Sum-rule bounds on the polarizability of H₂NBeH

H₂NBeH is planar (yz), with N–Be–H′ in that order along the twofold axis z. It has N–H = 1.02 Å, N–Be = 1.50 Å, Be–H′ = 1.33 Å and ∠HNBe = 126°. Ĥ is the Coulomb Hamiltonian of 8 electrons (6 more are frozen) in 8 orbitals: 1b₂² 4a₁² 5a₁² 1b₁² of Hartree–Fock (RHF) in aug-cc-pVDZ, and the 4 virtual combinations spanning their coupled response to an electric field along x. Its rounded integrals define a finite-basis problem, not the continuum one. Energies are in Eh, with totals counted from E(RHF) = −70.869 Eh. The Fock levels are 1b₂ −0.628 (60% on N), 4a₁ −0.578 (71% on N), 5a₁ −0.453 (54% on H′), 1b₁ −0.397 (87% on N), v₁ 0.148, v₂ 0.181, v₃ 0.414 and v₄ 0.416. Percentages are uncertified weights of orbitals on sets of like atoms and, below, of vectors in excitations i → a of the RHF determinant (only the largest are listed).

ψ is the lowest of 480 ¹A₁ states (in C₂v). An excited state n, at ω above it, has strength s = |⟨n|X|ψ⟩|², where X sums the electrons' coordinates. Bound α_xx = 2Σs/ω in atomic units, from the sums m_k = Σsωᵏ, which are expectation values in ψ, and a sharp floor under ω. Bounds are rounded outwards. Widths are taken from the printed bounds; other table entries, intermediate steps and diagnostics use unrounded values.

X takes ψ into 444 excited ¹B₁ states, as 38% 1b₁ → v₂, 28% 5a₁ → v₁ and 14% 1b₂ → v₃. The lowest (79% 1b₁ → v₂) has ω ≥ Δ = 0.333. Both ψ and Δ come from an untimed diagonalization, and are then verified. The sums are m₀ = 5.45703, m₁ = 2.73450, m₂ = 1.55890 and m₃ = 0.999941. Putting every ω at Δ gives Unsöld's α_xx ≤ 2m₀/Δ = 10.914/0.333 ≈ 32.8. The mean is a₁ = m₁/m₀ = 0.50110, so by convexity α_xx ≥ 10.914/0.50110 ≈ 21.7. With the variance b₁² = m₂/m₀ − a₁² ≈ 0.03457, the worst case is a 2×2 matrix with elements a₁, b₁ and a* that has one level at Δ. That needs a* = 0.333 + 0.03457/(0.50110 − 0.333) ≈ 0.5387, so α_xx ≤ 10.914/(0.50110 − 0.03457/0.5387) ≈ 25.0. From m₃ the true element is a₂ ≈ 0.6586, and 10.914/(0.50110 − 0.03457/0.6586) ≈ 24.32 is a lower bound again. In general the sums through m_2k fix k Lanczos steps, and α_xx = 2m₀/(a₁ − b₁²/(a₂ − b₂²/…)). As the derivatives of 1/ω alternate in sign, this is too low when cut off after a_k (Gauss), and too high when closed by the a* that puts a pole at Δ (Radau):
k | a_k | b_k | a* | α_xx ≥ | ≤ | width/middle
1 | 0.5011 | 0.1859 | 0.5387 | 21.7 | 25.0 | 14%
2 | 0.6586 | 0.2021 | 0.6737 | 24.32 | 24.63 | 1.3%
3 | 1.716 | 0.7066 | 0.8118 | 24.436 | 24.501 | 0.27%
4 | 1.591 | 0.7308 | 1.018 | 24.461 | 24.479 | 0.074%
5 | 2.048 | 1.199 | 1.730 | 24.4678 | 24.4745 | 0.027%

The 5 steps take 0.4 ms. At k = 2, Gauss puts the rounded strengths 3.793 at 0.378 and 1.665 at 0.782, and Radau 2.592 at 0.333, 2.285 at 0.587 and 0.580 at 0.913. The uncertified spectrum's main lines are 0.442 at 0.333 (79% 1b₁ → v₂), 2.70 at 0.362 (78% 5a₁ → v₁) and 0.560 at 0.493 (94% 4a₁ → v₁). Radau's pole at Δ gives 63% of its bound, but the real level only 11% of α_xx. The upper side has 51% of the unrounded slack. The oscillator strengths sum to 2m₁ = 5.47, against 8 active electrons.

For comparison, coupled Hartree–Fock with all electrons and all of aug-cc-pVDZ gives α_xx = 24.6 (uncertified). At a frequency ν < 0.333, 2/ω becomes 1/(ω − ν) + 1/(ω + ν). At k = 5, the ν² coefficient of α_xx lies in [154.46, 155.30], and α_xx(ν) in:
ν | k = 1 | k = 2 | k = 5
0.1 | [22.6, 27.0] | [25.91, 26.42] | [26.133, 26.152]
0.2 | [25.9, 35.8] | [32.4, 34.5] | [33.21, 33.38]
0.3 | [33.9, 104.3] | [59.2, 94.7] | [67.1, 76.2]